Temple's inequality for a hindered plane rotor

(a) A plane rotor has H = −d²/dθ² + V with V = −(1/10) cos 2θ + (1/10) cos 4θ, on 2π-periodic functions and in units of its rotational constant. E₀ is its lowest energy. Enclose E₀ from the mean and variance of H in simple states, with a proved bound on the next level.
(b) As in (a), with V = −(1/2) cos 2θ + (1/10) cos 4θ.

Bounds are rounded outwards (lower ones down, upper ones up), ρ is rounded down, and energy variances are rounded up. Gaps and percentages come from the rounded numbers as printed.

(a) The ground state has no node, so work among states even in θ. With c = cos θ ∈ [−1, 1], V = 4c⁴/5 − c² + 1/5.

Let E₁ be the next level in this sector. Without V, level n is n². Since
  V + 9/80 = 4c⁴/5 − c² + 5/16 = (4/5)(c² − 5/8)² ≥ 0
min–max gives E₁ ≥ 1 − 9/80 = 71/80.

If E₁ ≥ ρ, then (H − E₀)(H − ρ) ≥ 0, so a state of mean energy η < ρ and variance σ² gives Temple's bounds η − σ²/(ρ − η) ≤ E₀ ≤ η. Take ρ = 7/8.

For ψ = 1 + c²/12, Hψ = c⁶/15 + 43c⁴/60 − 13c²/20 + 1/30. Averaging over the normalized measure, ⟨cⁿ⁺²⟩/⟨cⁿ⟩ = (n + 1)/(n + 2) and odd moments vanish, so ⟨c²⟩ = 1/2, ⟨c⁴⟩ = 3/8, ⟨c⁶⟩ = 5/16, ⟨c⁸⟩ = 35/128, ⟨c¹⁰⟩ = 63/256 and ⟨c¹²⟩ = 231/1024. Then
  ‖ψ‖² = ⟨c⁴/144 + c²/6 + 1⟩ = 1/384 + 1/12 + 1 = 139/128
  (ψ, Hψ) = ⟨c⁸/180 + 91c⁶/720 + 53c⁴/80 − 233c²/360 + 1/30⟩ = 7/4608 + 91/2304 + 159/640 − 233/720 + 1/30 = −19/23040
  ‖Hψ‖² = ⟨c¹²/225 + 43c¹⁰/450 + 1537c⁸/3600 − 1669c⁶/1800 + 1693c⁴/3600 − 13c²/300 + 1/900⟩ = 77/76800 + 301/12800 + 10759/92160 − 1669/5760 + 1693/9600 − 13/600 + 1/900 = 673/92160
so η = (−19/23040)/(139/128) = −19/25020 and σ² = (673/92160)/(139/128) − (19/25020)² < 0.00673. Thus E₀ ≥ −19/25020 − 0.00673/(7/8 + 19/25020) > −0.0085.

So −0.0085 ≤ E₀ ≤ −0.0007, a gap of 7.0% of the zero-point energy (0.111). Numerically (uncertified) E₀ ≈ −0.00154. On the same scale the lower bound misses it by 6.3%, and the upper by 0.76%. With the numerical E₁ ≈ 0.9499 for ρ, this state would give about −0.00784 (uncertified).

(b) With c = cos θ ∈ [−1, 1], V = 4c⁴/5 − 9c²/5 + 3/5.

Without V, level n is n². Since
  V + 2/5 = 4c⁴/5 − 9c²/5 + 1 = (1 − c²)(1 − 4c²/5) ≥ 0
min–max gives E₁ ≥ 1 − 2/5 = 3/5.

Take ρ = 3/5.

For ψ = 1 + c²/4, Hψ = c⁶/5 + 7c⁴/20 − 13c²/20 + 1/10. Averaging over the normalized measure, ⟨cⁿ⁺²⟩/⟨cⁿ⟩ = (n + 1)/(n + 2) and odd moments vanish, so ⟨c²⟩ = 1/2, ⟨c⁴⟩ = 3/8, ⟨c⁶⟩ = 5/16, ⟨c⁸⟩ = 35/128, ⟨c¹⁰⟩ = 63/256 and ⟨c¹²⟩ = 231/1024. Then
  ‖ψ‖² = ⟨c⁴/16 + c²/2 + 1⟩ = 3/128 + 1/4 + 1 = 163/128
  (ψ, Hψ) = ⟨c⁸/20 + 23c⁶/80 + 3c⁴/16 − 5c²/8 + 1/10⟩ = 7/512 + 23/256 + 9/128 − 5/16 + 1/10 = −99/2560
  ‖Hψ‖² = ⟨c¹²/25 + 7c¹⁰/50 − 11c⁸/80 − 83c⁶/200 + 197c⁴/400 − 13c²/100 + 1/100⟩ = 231/25600 + 441/12800 − 77/2048 − 83/640 + 591/3200 − 13/200 + 1/100 = 301/51200
so η = (−99/2560)/(163/128) = −99/3260 and σ² = (301/51200)/(163/128) − (99/3260)² < 0.0037. Thus E₀ ≥ −99/3260 − 0.0037/(3/5 + 99/3260) > −0.03624.

So −0.03624 ≤ E₀ ≤ −0.03036, a gap of 1.6% of the zero-point energy (0.369). Numerically (uncertified) E₀ ≈ −0.030782. On the same scale the lower bound misses it by 1.5%, and the upper by 0.11%. With the numerical E₁ ≈ 0.7451 for ρ, this state would give about −0.035139 (uncertified).